BC¹⁰⁺ at a bond length of 1, lowest δ state: a lower bound from the local energy, built term by term

An electron moves around two fixed nuclei on the z axis: A, of charge 6, at z = −0.5, and B, of charge 5, at z = 0.5. Its distances are a from A and b from B. E is the lowest level with angular momentum 2 about the z axis. In atomic units, without the constant Coulomb energy between A and B,
  H = −∇²/2 + V, with V = −6/a − 5/b.
A large variational calculation gives E ≈ −5.47724 (computed), and the continuum for this symmetry starts at 0. The task is to prove a lower bound without a basis set.

Use the prolate spheroidal coordinates λ = a + b and μ = a − b, and let p = λ² − μ², so that λ ≥ 1, −1 ≤ μ ≤ 1 and V = 2μ/p − 22λ/p. The lowest state is unique and has no nodes beyond those that its symmetry forces, so it is χ times a function of λ and μ, where χ = (x + iy)². As ∇²χ = 0, ∇²(χf) = χΔf, where Δf = ∇²f + 2∇χ·∇f/χ. Then
  |∇λ|² = 4(λ² − 1)/p, |∇μ|² = 4(1 − μ²)/p, ∇λ·∇μ = 0, Δλ = 24λ/p, Δμ = −24μ/p.

The local energy of φ = χ exp(−S) is
  W = Hφ/φ = V + ΔS/2 − |∇S|²/2.
For any state ψ of this form, integration by parts gives ⟨ψ|H − W|ψ⟩ = ∫|∇ψ − ψ∇φ/φ|²/2 ≥ 0, so E ≥ inf W (Barta's inequality). Here S must be finite inside the region. It may have cusps, but no kink across a surface, which would add a delta function to W. W is concave in the coefficients of S, so optimizing them is a convex problem with one constraint for each configuration, and only a few constraints are active. Adding a multiple of f to S changes W at the rate Δf/2 − ∇S·∇f. It can raise the best bound by at most its coefficient times the sum of these rates, weighted by the active constraints' Lagrange multipliers. Limits are for ε → 0⁺. Where W diverges, the constraint is that its leading coefficient is not negative, and the rates are those of that coefficient. The rates use the printed coefficients. Multipliers and optimized values are only computed. The multipliers add up to 1, apart from those where W diverges, and negligible ones are left out. “Proved” means that W ≥ the bound, with its denominators cleared, was verified rigorously for all configurations by Bernstein subdivision. Proved bounds are rounded down, and the gaps and their percentages come from the bounds and E as printed.

Start with S = αλ + βμ, for which
  W = −2α²(λ² − 1)/p − 2β²(1 − μ²)/p + 2(6α − 11)λ/p + 2(1 − 6β)μ/p.
With β = 0.17 and α = 1.84, E ≥ −6.78 is proved, which leaves a gap of 1.3 to the computed E.
At the optimum, the active constraints are:
  (1) λ = 6, μ = 1 (on the axis, 2.5 from B): W = −2α² + 72α/35 − 12β/35 − 26/7, multiplier 1
  (2) λ = 1, μ = ε − 1 (at A): εW → 6α + 6β − 12, multiplier 0.47
  (3) λ = 1 + ε, μ = 1 (at B): εW → 6α − 6β − 10, multiplier 0.41
Constraint (1) lies on μ = 1, where
  W = −2α² + 2(1 − 6β)/(λ² − 1) + 2(6α − 11)λ/(λ² − 1).

Each new term comes from a scan of simple ones, with constants sized from the variational wave function. Every candidate in turn is added, with all the coefficients roughly optimized, and one is picked by how much of the gap it closes, with a penalty for a long Δf. The other candidates shown are sampled afterwards, favouring those that gain, but leaving out any that beat it or nearly tie. Pairs of the candidates shown are tried too, though some may be skipped. A pair is kept only if it looks clearly better than those tried that include the term picked and have no tiny coefficient. The search also tries dropping a term that it added earlier, or changing any constant in it. These tries are reported only when they are adopted.

Round 1. About 30 candidates are tried for a term γf, including these:
  f = μ⁴, Δf = 48(μ² − 3μ⁴)/p.
  f = 1/(4 − μ), Δf = (8(1 − μ²)/(4 − μ)³ − 24μ/(4 − μ)²)/p.
  f = λ², Δf = 8(7λ² − 1)/p. It makes ε²W → −8γ² at λ = 1/ε + 1, μ = 0, so γ = 0.
  f = ln(3 + λ + μ), Δf = (24(λ − μ)/(3 + λ + μ) + 4(μ² − λ²)/(3 + λ + μ)²)/p.
  f = λμ², Δf = 8(λ − 4λμ²)/p.
  f = ln(4 − μ), Δf = (24μ/(4 − μ) − 4(1 − μ²)/(4 − μ)²)/p.
  f = ln(1 + λ + μ), Δf = (24(λ − μ)/(1 + λ + μ) + 4(μ² − λ²)/(1 + λ + μ)²)/p.
With all the coefficients optimized again:
  f | rates at (1), (2), (3) | weighted sum | best γ | bound
  μ⁴ | −1.4, −24, −24 | −23 | −0.23 | −5.75
  1/(4 − μ) | −0.038, 0.24, −0.67 | −0.20 | −16 | −5.58
  ln(3 + λ + μ) | −0.58, 4, 0 | 1.3 | no gain (meaning under about 1% of what is left to gain)
  λμ² | −9.4, −6, −6 | −15 | −0.22 | −5.81
  ln(4 − μ) | 0.11, −1.2, 2 | 0.37 | 7.3 | −5.56
  ln(1 + λ + μ) | −0.74, 12, 0 | 4.9 | no gain
Keep ln(4 − μ), so that S = αλ + βμ + γ ln(4 − μ).
With γ = 7.4, β = 2.03 and α = 1.56, E ≥ −5.567 is proved, which leaves a gap of 0.090.
At the optimum, the active constraints are:
  (1) λ = 2.35, μ = 0.15 (1.1 from B): multiplier 0.87
  (2) λ = 2.36, μ = −1 (on the axis, 0.68 from A): W = −2α² + 1475α/238 + 625β/238 − 125γ/238 − 8425/714, multiplier 0.13
Constraint (2) lies on μ = −1, where
  W = −2α² + 2(30β − 6γ − 5)/(5(λ² − 1)) + 2(6α − 11)λ/(λ² − 1).

Round 2. About 25 candidates are tried for a term δf, including these:
  f = λμ, Δf = 0.
  f = ln(4 − μ²), Δf = (8(7μ² − 1)/(4 − μ²) + 16(μ⁴ − μ²)/(4 − μ²)²)/p.
  f = ln(20 + λ²), Δf = (8(7λ² − 1)/(20 + λ²) + 16(λ² − λ⁴)/(20 + λ²)²)/p.
  f = μ⁴.
With all the coefficients optimized again:
  f | rates at (1), (2) | weighted sum | best δ | bound
  λμ | −0.950, 6.24 | −0.015 | no gain
  ln(4 − μ²) | −0.15, 1.8 | 0.10 | 0.39 | −5.550
  ln(20 + λ²) | 0.072, 0.080 | 0.073 | 0.80 | −5.507
  μ⁴ | 0.091, −11 | −1.4 | −0.012 | −5.556
Keep ln(20 + λ²), so that S = αλ + βμ + γ ln(4 − μ) + δ ln(20 + λ²).
With δ = 0.8, γ = 7.4, β = 2.022 and α = 1.403, E ≥ −5.508 is proved, which leaves a gap of 0.031.
At the optimum, the active constraints are:
  (1) λ = 3.17, μ = 0.15 (1.5 from B): multiplier 0.58
  (2) λ = 1.8, μ = 0.15 (0.83 from B): multiplier 0.35
  (3) λ = 1.8, μ = −1 (on the axis, 0.40 from A): multiplier 0.07

Round 3. About 25 candidates are tried for a term ηf, including these:
  f = λ². It makes ε²W → −8η² at λ = 1/ε + 1, μ = 0, so η = 0.
  f = ln(4 − μ²).
  f = μ/(3 + λ), Δf = (−24μ/(3 + λ) − 24λμ/(3 + λ)² + 8μ(λ² − 1)/(3 + λ)³)/p.
  f = λ/(1 + λ), Δf = (24λ/(1 + λ) + 8(1 − 4λ²)/(1 + λ)² + 8(λ³ − λ)/(1 + λ)³)/p.
  f = μ⁴.
One more from the sample is left out, because its weighted sum of rates is unreliable.
With all the coefficients optimized again:
  f | rates at (1), (2), (3) | weighted sum | best η | bound
  ln(4 − μ²) | −0.083, −0.26, 3.6 | 0.11 | 0.36 | −5.4914
  μ/(3 + λ) | −0.026, −0.15, 1.2 | 0.016 | no gain
  λ/(1 + λ) | −0.16, 0.19, 0.27 | −0.0074 | −0.31 | −5.5050
  μ⁴ | 0.050, 0.15, −21 | −1.4 | −0.013 | −5.4980
Keep ln(4 − μ²), so that S = αλ + βμ + γ ln(4 − μ) + δ ln(20 + λ²) + η ln(4 − μ²).
With η = 0.4, δ = 0.8, γ = 3.3, β = 1.0062 and α = 1.399, E ≥ −5.4918 is proved, which leaves a gap of 0.015.
At the optimum, the active constraints are:
  (1) λ = 3.17, μ = −0.52 (1.3 from A): multiplier 0.46
  (2) λ = 1.8, μ = 0.3 (0.75 from B): multiplier 0.31
  (3) λ = 3.2, μ = 0.3 (1.5 from B): multiplier 0.12
  (4) λ = 1.8, μ = −0.52 (0.64 from A): multiplier 0.11

Round 4. About 20 candidates are tried for a term ζf, including these:
  f = ln(2 − μ²), Δf = (8(7μ² − 1)/(2 − μ²) + 16(μ⁴ − μ²)/(2 − μ²)²)/p.
  f = ln(3 + λ²), Δf = (8(7λ² − 1)/(3 + λ²) + 16(λ² − λ⁴)/(3 + λ²)²)/p.
  f = λ/(3 + λ), Δf = (24λ/(3 + λ) + 8(1 − 4λ²)/(3 + λ)² + 8(λ³ − λ)/(3 + λ)³)/p.
  f = μ⁴.
  f = λμ².
  f = λ/(1 + λ).
  f = 1/(2 − μ), Δf = (8(1 − μ²)/(2 − μ)³ − 24μ/(2 − μ)²)/p.
With all the coefficients optimized again:
  f | rates at (1), (2), (3), (4) | weighted sum | best ζ | bound
  ln(2 − μ²) | 0.088, −0.28, −0.088, 0.29 | −0.025 | −0.18 | −5.4872
  ln(3 + λ²) | −1.08, 1.44, −1.08, 1.53 | −0.012 | no gain
  λ/(3 + λ) | −0.198, 0.252, −0.196, 0.267 | −0.0071 | −0.70 | −5.4893
  μ⁴ | 0.19, 0.49, 0.15, 0.63 | 0.33 | 0.027 | −5.4829
  λμ² | −1.3, 1.0, 0.26, −0.73 | −0.34 | no gain
  λ/(1 + λ) | −0.16, 0.19, −0.16, 0.20 | −0.012 | −0.31 | −5.4896
  1/(2 − μ) | 0.10, −0.18, −0.056, 0.33 | 0.020 | 0.34 | −5.4855
Keep μ⁴, so that S = αλ + βμ + γ ln(4 − μ) + δ ln(20 + λ²) + η ln(4 − μ²) + ζμ⁴.
With ζ = 0.027, η = 0.65, δ = 0.82, γ = 1.24, β = 0.4945 and α = 1.393, E ≥ −5.4831 is proved, which leaves a gap of 0.0059.
At the optimum, the active constraints are:
  (1) λ = 3.16, μ = 0.57 (1.3 from B): multiplier 0.356
  (2) λ = 1.8, μ = −0.03 (0.89 from A): multiplier 0.28
  (3) λ = 3.16, μ = −0.04 (1.6 from A): multiplier 0.22
  (4) λ = 1.8, μ = −0.62 (0.59 from A): multiplier 0.13
  (5) λ = 3.2, μ = −0.6 (1.3 from A): multiplier 0.008
  (6) λ = 1.8, μ = 0.56 (0.62 from B): multiplier 0.006

Round 5. About 18 candidates are tried for a term κf, including these:
  f = μ²/(0.5 + μ²), Δf = (8(1 − 7μ²)/(0.5 + μ²) + 8(11μ⁴ − 5μ²)/(0.5 + μ²)² + 32(μ⁴ − μ⁶)/(0.5 + μ²)³)/p.
  f = ln(3 + λ²).
  f = λ/(3 + λ).
  f = λ/(1 + λ).
  f = λμ².
With all the coefficients optimized again:
  f | rates at (1), (2), (3), (4), (5), (6) | weighted sum | best κ | bound
  μ²/(0.5 + μ²) | −0.70, 2.5, 0.79, −2.2, −0.62, −2.3 | 0.32 | 0.0015 | −5.4826
  ln(3 + λ²) | −1.08, 1.40, −1.04, 1.59, −1.11, 1.55 | −0.014 | no gain
  λ/(3 + λ) | −0.198, 0.246, −0.192, 0.279, −0.201, 0.272 | −0.0076 | −0.71 | −5.4808
  λ/(1 + λ) | −0.16, 0.19, −0.16, 0.21, −0.16, 0.21 | −0.012 | −0.32 | −5.4810
  λμ² | −2.2, 2.2, 1.3, −2.4, −2.3, −2.0 | −0.22 | no gain
Keep λ/(3 + λ), so that S = αλ + βμ + γ ln(4 − μ) + δ ln(20 + λ²) + η ln(4 − μ²) + ζμ⁴ + κλ/(3 + λ).
With κ = −0.7, ζ = 0.027, η = 0.65, δ = 0.22, γ = 1.24, β = 0.4945 and α = 1.5776, E ≥ −5.4809 is proved, which leaves a gap of 0.0037.
At the optimum, the active constraints are:
  (1) λ = 1.94, μ = −0.03 (0.96 from A): multiplier 0.355
  (2) λ = 3.7, μ = −0.62 (1.5 from A): multiplier 0.2
  (3) λ = 3.7, μ = 0 (in the midplane): multiplier 0.2
  (4) λ = 1.94, μ = 0.56 (0.69 from B): multiplier 0.13
  (5) λ = 1.93, μ = −0.62 (0.66 from A): multiplier 0.11
  (6) λ = 3.7, μ = 0.6 (1.6 from B): multiplier 0.005

Round 6. Try other constants in the term ln(20 + λ²), written as ln(k + λ²):
  k = 3: −5.4784
  k = 10: −5.4795
  k = 100: −5.4809
Keep k = 3, so that S = αλ + βμ + γ ln(4 − μ) + δ ln(3 + λ²) + η ln(4 − μ²) + ζμ⁴ + κλ/(3 + λ).
With κ = −1.05, ζ = 0.027, η = 0.64, δ = 0.048, γ = 1.318, β = 0.51413 and α = 1.62763, E ≥ −5.47848 is proved, which leaves a gap of 0.0012.
At the optimum, the active constraints are:
  (1) λ = 3.1, μ = 0.56 (1.3 from B): multiplier 0.363
  (2) λ = 3.1, μ = −0.03 (1.5 from A): multiplier 0.26
  (3) λ = 1.73, μ = −0.03 (0.85 from A): multiplier 0.25
  (4) λ = 1.73, μ = −0.62 (0.56 from A): multiplier 0.12
  (5) λ = 3, μ = −0.6 (1.2 from A): multiplier 0.007

Round 7. About 14 candidates are tried for a term νf, including these:
  f = μ⁴/λ², Δf = 24(2μ²/λ² − μ⁴/λ⁴ − 7μ⁴/λ²)/p.
  f = μ²/(0.5 + μ²).
  f = ln(1.3 − μ²), Δf = (8(7μ² − 1)/(1.3 − μ²) + 16(μ⁴ − μ²)/(1.3 − μ²)²)/p.
  f = 1/(1.3 − μ), Δf = (8(1 − μ²)/(1.3 − μ)³ − 24μ/(1.3 − μ)²)/p.
With all the coefficients optimized again:
  f | rates at (1), (2), (3), (4), (5) | weighted sum | best ν | bound
  μ⁴/λ² | 0.0297, 0.000234, 0.00241, −0.0928, 0.0363 | 0.00056 | no gain
  μ²/(0.5 + μ²) | −0.72, 0.83, 2.7, −2.4, −0.71 | 0.34 | 0.0015 | −5.47810
  ln(1.3 − μ²) | 0.316, −0.323, −1.04, 1.43, 0.350 | −0.055 | −0.0054 | −5.47819
  1/(1.3 − μ) | −0.57, 0.15, 0.49, 0.80, 0.24 | 0.052 | 0.0034 | −5.47827
Keep μ²/(0.5 + μ²), so that S = αλ + βμ + γ ln(4 − μ) + δ ln(3 + λ²) + η ln(4 − μ²) + ζμ⁴ + κλ/(3 + λ) + νμ²/(0.5 + μ²).
With ν = 0.0015, κ = −1.05, ζ = 0.0302, η = 0.655, δ = 0.048, γ = 1.273, β = 0.50287 and α = 1.62755, E ≥ −5.47813 is proved, which leaves a gap of 0.00089.

In all, S = 1.62755λ + 0.50287μ + 1.273 ln(4 − μ) + 0.048 ln(3 + λ²) + 0.655 ln(4 − μ²) + 0.0302μ⁴ − 1.05λ/(3 + λ) + 0.0015μ²/(0.5 + μ²)
gives E ≥ −5.47813. The gap is 0.068% of the first one, and 0.016% of the binding energy. Optimized, all the terms give −5.47810, and leaving out one that was added earlier would give:
  without ln(4 − μ): −5.4820
  without ln(3 + λ²): −5.4823
  without ln(4 − μ²): −5.4904
  without μ⁴: −5.4824
  without λ/(3 + λ): −5.519